Two-mode Rabi model with a Kerr term: can a converged truncation be trusted?

A doublet (σz = ±1, σ₊ = σ₋† = |↑⟩⟨↓|) couples to untruncated oscillators a and b. In units of a's quantum,
H = a†a + b†b + 6σz + 0.0002a†²a² + 1.04(ab + a†b†)(σ₊ + σ₋).
Among the states that H connects to |2,0,↓⟩ (two quanta in a, none in b), the lowest level seems to settle when a few are kept. Is that plateau the sector's ground energy?

Bounds are rounded outwards (lower ones down, upper ones up). Gaps and percentages come from the printed numbers.

abσ₊ annihilates |2,0,↓⟩, and a†b†σ₊ and a†b†σ₋ alternately generate |2,0,↓⟩, |3,1,↑⟩, |4,2,↓⟩, |5,3,↑⟩, |6,4,↓⟩, …. In this chain d(n) = ⟨n|H|n⟩ and β(n) = ⟨n−1|H|n⟩², counting sites from 0.
|2j+2,2j,↓⟩: d(2j) = (2j+2) + 2j − 6 + 0.0002(2j+2)(2j+1) = 0.0008j² + 4.0012j − 3.9996, β(2j) = 1.0816(2j+2)(2j).
|2j+3,2j+1,↑⟩: d(2j+1) = (2j+3) + (2j+1) + 6 + 0.0002(2j+3)(2j+2) = 0.0008j² + 4.002j + 10.0012, β(2j+1) = 1.0816(2j+3)(2j+1).
Thus d = −3.9996, 10.0012, 0.0024, 14.004, 4.006, 18.0084, 8.0112, 22.0144, … and β = 0, 3.2448, 8.6528, 16.224, 25.9584, 37.856, 51.9168, 68.1408, ….

Cut after sites 1, 2, 3, 4, 6 and 8, the chain gives the upper bounds −4.22764, −4.26473, −4.27631, −4.27965, −4.28126 and −4.28149.

Further along, a flat wave of alternating sign has about this energy:
n | (d(n) + d(n+1))/2 | β(n+1) | β(n+2) | mean d minus both √β
2 | 7.0032 | 16.224 | 25.9584 | −2.12
4 | 11.0072 | 37.856 | 51.9168 | −2.35
10 | 23.0288 | 154.6688 | 181.7088 | −2.89
20 | 43.0968 | 522.4128 | 571.0848 | −3.66
40 | 83.3528 | 1906.8608 | 1998.7968 | −5.02
100 | 205.0808 | 11251.8848 | 11473.6128 | −8.11
200 | 411.1608 | 44132.5248 | 44570.5728 | −10.0
400 | 835.3208 | 174789.8048 | 175660.4928 | −1.88

For any weight q > 0, a link can lower the energy by at most qψ(n)² + (β/q)ψ(n−1)², by a completed square. So H ≥ diag R, with R(n) = d(n) − q(n) − β(n+1)/q(n+1) and q(0) = 0. The weights q(2j) = 1.04(2j+2) and q(2j+1) = 1.04(2j+3) give, for n ≥ 1,
R(2j) = 0.0008j² + 4.0012j − 3.9996 − 1.04(2j+2) − 1.04(2j+1) = 0.0008j² − 0.1588j − 7.1196,
R(2j+1) = 0.0008j² + 4.002j + 10.0012 − 1.04(2j+3) − 1.04(2j+2) = 0.0008j² − 0.158j + 4.8012.
So the lowest energy is E ≥ R(198) = −15.

Now keep up to 375 sites exact. Positive Schur pivots on those sites prove each lower bound. With S = d(0) − E ≈ 4.84:
last site kept | lower (pivots) | upper (chain cut there) | gap/S | time
46 | −15.0 (tail) | −4.2 | 2.2 | 8 ms
90 | −15.00 (tail) | −5.45 | 2.0 | 10 ms
150 | −15.00 (tail) | −7.55 | 1.5 | 20 ms
219 | −14.91 (tail) | −8.68 | 1.3 | 30 ms
294 | −13.10 (tail) | −8.83 | 0.88 | 30 ms
374 | −8.8359705741 | −8.8359705740 | 2.1e-11 | 40 ms
(tail): set by the least R further out.

So the plateau is misleading: E lies at least 4.55 below −4.28149. The last trial state peaks on site 196, |198,196,↓⟩, with ⟨a†a⟩ ≈ 199, ⟨b†b⟩ ≈ 197 and ⟨σz⟩ ≈ −0.015, where the chain cut after site 8 has ⟨a†a⟩ ≈ 2.08, ⟨b†b⟩ ≈ 0.0766 and ⟨σz⟩ ≈ −0.950 (uncertified). The first bound is short by 127% of S.